4-state Potts model on the strained honeycomb lattice, with J₁, J₂, J₃, J₄ and J₄′

The infinite strained honeycomb lattice has sites (0,0), (0,2), repeated with periods (1,3) and (−1,3), with metric R² = 4x² + y². Each site has one of 4 colours s, and H = Σ J δ(sᵢ, sⱼ), counting each pair once, with couplings labelled by symmetry class.

class | R² | example | pairs per site
1 | 4 | (0,0) to (0,2) | 1/2
2 | 5 | (1,−1) to (0,0) | 1
3 | 13 | (0,0) to (1,3) | 2
4 | 16 | (0,0) to (2,0) | 1
4′ | 16 | (0,−4) to (0,0) | 1/2

Bound the ground-state energy per site, E₀, for (J₁, J₂, J₃, J₄, J₄′) = (−6, 4, −3, 6, 1), (8, 5, −4, 8, −6) and (5, −4, 1, 1, −1).

With spatial averages P = ⟨δ(sᵢ, sⱼ)⟩, the energy per site is E = (1/2)J₁P₁ + J₂P₂ + 2J₃P₃ + J₄P₄ + (1/2)J₄′P₄′. An inequality that holds in every state of a small cluster can be averaged over all the cluster's symmetry images. That makes it a linear constraint on these moments in any configuration, periodic or not. Below, a, b, c, … are the values on a cluster's sites, in order, and brackets give the classes of their pairs. Each step adds a constraint that the last optimum violates, and minimizes E again. The steps were picked from a wider search, with the final certificate known.

For (−6, 4, −3, 6, 1), E = −3P₁ + 4P₂ − 6P₃ + 6P₄ + (1/2)P₄′. Term by term, E ≥ −9 at the moments (P₁, P₂, P₃, P₄, P₄′) = (1, 0, 1, 0, 0).
On the triangle a (1,−1), b (0,0), c (0,2) [bc in class 1; ab in 2; ac in 3], weights 1, 1, −1 give ⟨Σ N²⟩ = 3 − 2P₁ + 2P₂ − 2P₃ ≥ 1, or L₁ = 1 − P₁ + P₂ − P₃ ≥ 0. Here N is the total weight of the sites of one colour, and 4 integers with a given sum have the least Σ N² when as equal as possible. It was −1 at the last optimum; now linear programming gives E ≥ −6 at (0, 0, 1, 0, 0).
On the triangle a (0,0), b (2,0), c (1,3) [ac, bc in 3; ab in 4], weights 1, 1, −1 give ⟨Σ N²⟩ = 3 − 4P₃ + 2P₄ ≥ 1, or L₂ = 1 − 2P₃ + P₄ ≥ 0. It was −1; now E ≥ −9/2 at (1/2, 0, 1/2, 0, 0).
On a (−1,−1), b (1,−1), c (0,0), d (0,2) [cd in 1; ac, bc in 2; ad, bd in 3; ab in 4], weights 1, 1, 1, −1 give ⟨Σ N²⟩ = 4 − 2P₁ + 4P₂ − 4P₃ + 2P₄ ≥ 1+1, or L₃ = 1 − P₁ + 2P₂ − 2P₃ + P₄ ≥ 0. It was −1/2; now E ≥ −4 at (1, 1/2, 1/2, 0, 0).
The certificate is E + 4 = 2L₁ + L₂ + L₃ + 4P₄ + (1/2)P₄′, in which no term is negative. From above, a search of periodic cells suggests colour 1 where 3x − y ≡ 0, 10 mod 12; otherwise colour 2 (4-site cell). Per cell 2 of 2, 2 of 4, 4 of 8, 0 of 4 and 0 of 2 pairs are alike, which matches the optimum, so E₀ = −4.
Relative to the ordering energy (a uniformly random configuration’s energy minus this one’s), 3/8 + 4 = 35/8, the gap went 114%, 46%, 11%, 0, and dropping one constraint reopens it to 23% (L₂) or 11% (L₃). Dropping just L₁ costs nothing. For general couplings the multipliers are −J₁ − J₂ on L₁, (−J₂ − 2J₃)/2 on L₂, (J₁ + 2J₂)/2 on L₃, (2J₃ + 2J₄ − J₁ − J₂)/2 on P₄ and J₄′/2 on P₄′. Varying J₄ alone, the proof holds for J₄ ≥ 2. Below 2 the structure is beaten by colour 1 where y ≡ 2 mod 3; otherwise colour 2 (2-site cell), with moments (0, 0, 1, 1, 0).

For (8, 5, −4, 8, −6), E = 4P₁ + 5P₂ − 8P₃ + 8P₄ − 3P₄′. With L₁ to L₃, E ≥ −7 at (0, 0, 1/2, 0, 1).
On (1,−1), (0,0), (1,3) [ab in 2; bc in 3; ac in 4′], weights 1, 1, −1 give ⟨Σ N²⟩ = 3 + 2P₂ − 2P₃ − 2P₄′ ≥ 1, or L₄ = 1 + P₂ − P₃ − P₄′ ≥ 0. It was −1/2; now E ≥ −11/2 at (0, 0, 1/2, 0, 1/2).
On a (1,−1), b (0,0), c (2,0), d (1,3) [ab, ac in 2; bd, cd in 3; bc in 4; ad in 4′], weights 1, 1, 1, −1 give ⟨Σ N²⟩ = 4 + 4P₂ − 4P₃ + 2P₄ − 2P₄′ ≥ 1+1, or L₅ = 1 + 2P₂ − 2P₃ + P₄ − P₄′ ≥ 0. It was −1/2; now E ≥ −9/2 at (0, 1/2, 1/2, 0, 1).
The certificate is E + 9/2 = (3/2)L₂ + L₄ + 2L₅ + 4P₁ + (9/2)P₄. Take colour 1 where x + y ≡ 0 mod 4; otherwise colour 2 (4-site cell). Per cell 0 of 2, 2 of 4, 4 of 8, 0 of 4 and 2 of 2 pairs are alike, which matches the optimum, so E₀ = −9/2.
Relative to the ordering energy, 3/2 + 9/2 = 6, the gap went 42%, 17%, 0, and dropping one constraint reopens it to 25% (L₂) or 17% (L₅). Dropping just L₄ costs nothing. For general couplings the multipliers are (−J₂ − 2J₃)/2 on L₂, −J₂ − J₄′ on L₄, (2J₂ + J₄′)/2 on L₅, J₁/2 on P₁ and (2J₃ + 2J₄ − J₂ − J₄′)/2 on P₄. Varying J₄′ alone, the proof holds for −10 ≤ J₄′ ≤ −5. Above −5 the structure is beaten by colour 1 where 3x − y ≡ 4 mod 12; colour 2 for 10; colour 3 for 6; otherwise colour 4 (4-site cell), with moments (0, 0, 1/2, 0, 0).

For (5, −4, 1, 1, −1), E = (5/2)P₁ − 4P₂ + 2P₃ + P₄ − (1/2)P₄′. With L₁ to L₅, E ≥ −9/2 at (0, 1, 0, 0, 1).
On (1,−1), (0,0), (2,0) [ab, ac in 2; bc in 4], weights −1, 1, 1 give ⟨Σ N²⟩ = 3 − 4P₂ + 2P₄ ≥ 1, or L₆ = 1 − 2P₂ + P₄ ≥ 0. It was −1; now E ≥ −7/2 at (0, 1, 0, 1, 1).
On the sites of L₄, weights −1, 1, 1 give ⟨Σ N²⟩ = 3 − 2P₂ + 2P₃ − 2P₄′ ≥ 1, or L₇ = 1 − P₂ + P₃ − P₄′ ≥ 0. It was −1; now E ≥ −3 at (0, 1, 0, 1, 0).
The certificate is E + 3 = L₆ + (1/2)L₇ + (5/2)P₁ + (3/2)(1 − P₂) + (3/2)P₃. Take colour 1 where y ≡ 0, 5 mod 6; otherwise colour 2 (4-site cell). Per cell 0 of 2, 4 of 4, 0 of 8, 4 of 4 and 0 of 2 pairs are alike, which matches the optimum, so E₀ = −3.
Relative to the ordering energy, 1/4 + 3 = 13/4, the gap went 46%, 15%, 0, and dropping one constraint reopens it to 31% (L₆) or 15% (L₇). As P₄′ = −L₇ + (1 − P₂) + P₃, and P₄′ ≥ 0 always, any configuration within ε of E₀ has 0 ≤ P₄′ ≤ (2/3)ε.

The searches whose results were kept took 0.01 s, with candidate clusters and inequalities already listed.